Consistent marginals for a spin-(1, 3/2, 1, ½) Heisenberg strip with four sites, one triangle, one square and one pendant spin per cell

Each cell n ∈ ℤ has spins aₙ, bₙ, cₙ and dₙ of lengths 1, 3/2, 1 and ½ (ħ = 1), and

H = Σₙ [aₙ·bₙ + bₙ·cₙ + aₙ·cₙ + bₙ·dₙ + bₙ·aₙ₊₁ + cₙ·bₙ₊₁].

Bound the ground-state energy per cell, e, by requiring a cluster's density matrix to look translation invariant.

Gaps and percentages come from the printed, rounded numbers.

On the consecutive sites a₁, b₁, c₁, d₁, a₂, b₂ (written a₁…b₂), sharing each term equally among its copies gives

K = (1/2) (a₁·b₁ + a₂·b₂) + b₁·c₁ + a₁·c₁ + b₁·d₁ + b₁·a₂ + c₁·b₂,

whose translates add up to H. The lowest sectors of K begin at −8.348 for total spin ½ (25 multiplets), −8.495 for 3/2 (39) and −7.331 for 5/2 (38). So e ≥ −8.495 (bounds are verified and rounded outwards). Averaged over translations, the true state has the same reduced density matrix (marginal) on a₁b₁ and a₂b₂, and minimizing ⟨K⟩ under that condition raises the bound to −8.146. To see what matters, each row below requires one more operator to have the same mean on all its copies in the cluster. Each was picked for its gain and simplicity, from up to 13 tried at that step.

operator | copies' means in the previous optimal density matrix | e ≥ | part of the full gain so far
aₙ·bₙ | 0.69, −1.70 | −8.157 | 97%
(aₙ·bₙ)² | 3.82, 4.04 | −8.146 | 100%

The multipliers of these conditions add terms that cancel between translates. Rounded, they give the certificate

K′ = 0.7 a₁·b₁ + 0.3 a₂·b₂ + b₁·c₁ + a₁·c₁ + b₁·d₁ + b₁·a₂ + c₁·b₂ − 0.1 (a₁·b₁)² + 0.1 (a₂·b₂)².

The lowest sectors of K′ begin at −8.1463 for total spin ½, −8.087 for 3/2 and −7.116 for 5/2. So e ≥ −8.147. The last row's −8.146 uses the multipliers before rounding, in a separate certificate.

Matrix-product states of bond dimension χ give e ≤ −6.626 (χ = 2), −7.064 (χ = 4), −7.164 (χ = 8), −7.174 (χ = 16) and −7.205 (χ = 32). The best product state found has −5.875, so the correlation energy is about 1.330. The table's three lower bounds impose no condition, equal means for the terms of H, and equal marginals. The gap from the third to −7.205 is given relative to the correlation energy.

best cluster tried of each length | states | no condition | terms of H | marginals | gap | time
a₁…b₂ | 864 | −8.495 | −8.157 | −8.146 | 71% | 0.9 s
c₁…a₃ | 1296 | −7.75001 | −7.75001 | −7.644 | 33% | 0.3 s
c₁…b₃ | 5184 | −8.359 | −7.612 | −7.488 | 21% | 2 s

Hence −7.488 ≤ e ≤ −7.205. The lower bound comes from the marginals on c₁…b₃, by a separate certificate that is not printed. On c₁…b₃, operators outside H close 30% of the gap left at −7.612.

uncertified mean | optimum on 6 spins | on 8 | trial state
aₙ·bₙ | −1.748 | −1.057 | −1.489
bₙ·cₙ | −1.200 | −1.048 | −1.491
aₙ·cₙ | 0.222 | −0.602 | 0.407
bₙ·dₙ | −1.070 | −0.979 | −0.959
bₙ·aₙ₊₁ | −2.037 | −1.937 | −1.836
cₙ·bₙ₊₁ | −2.312 | −1.865 | −1.837
(aₙ·bₙ)² | 3.983 | 2.938 | 3.703

The optimum has entropy 1.00 bits on a₁…b₂ but 2.63 on a₁b₁, a drop that no translation-invariant state can have. On c₁…b₃ the drop is 0.33 bits.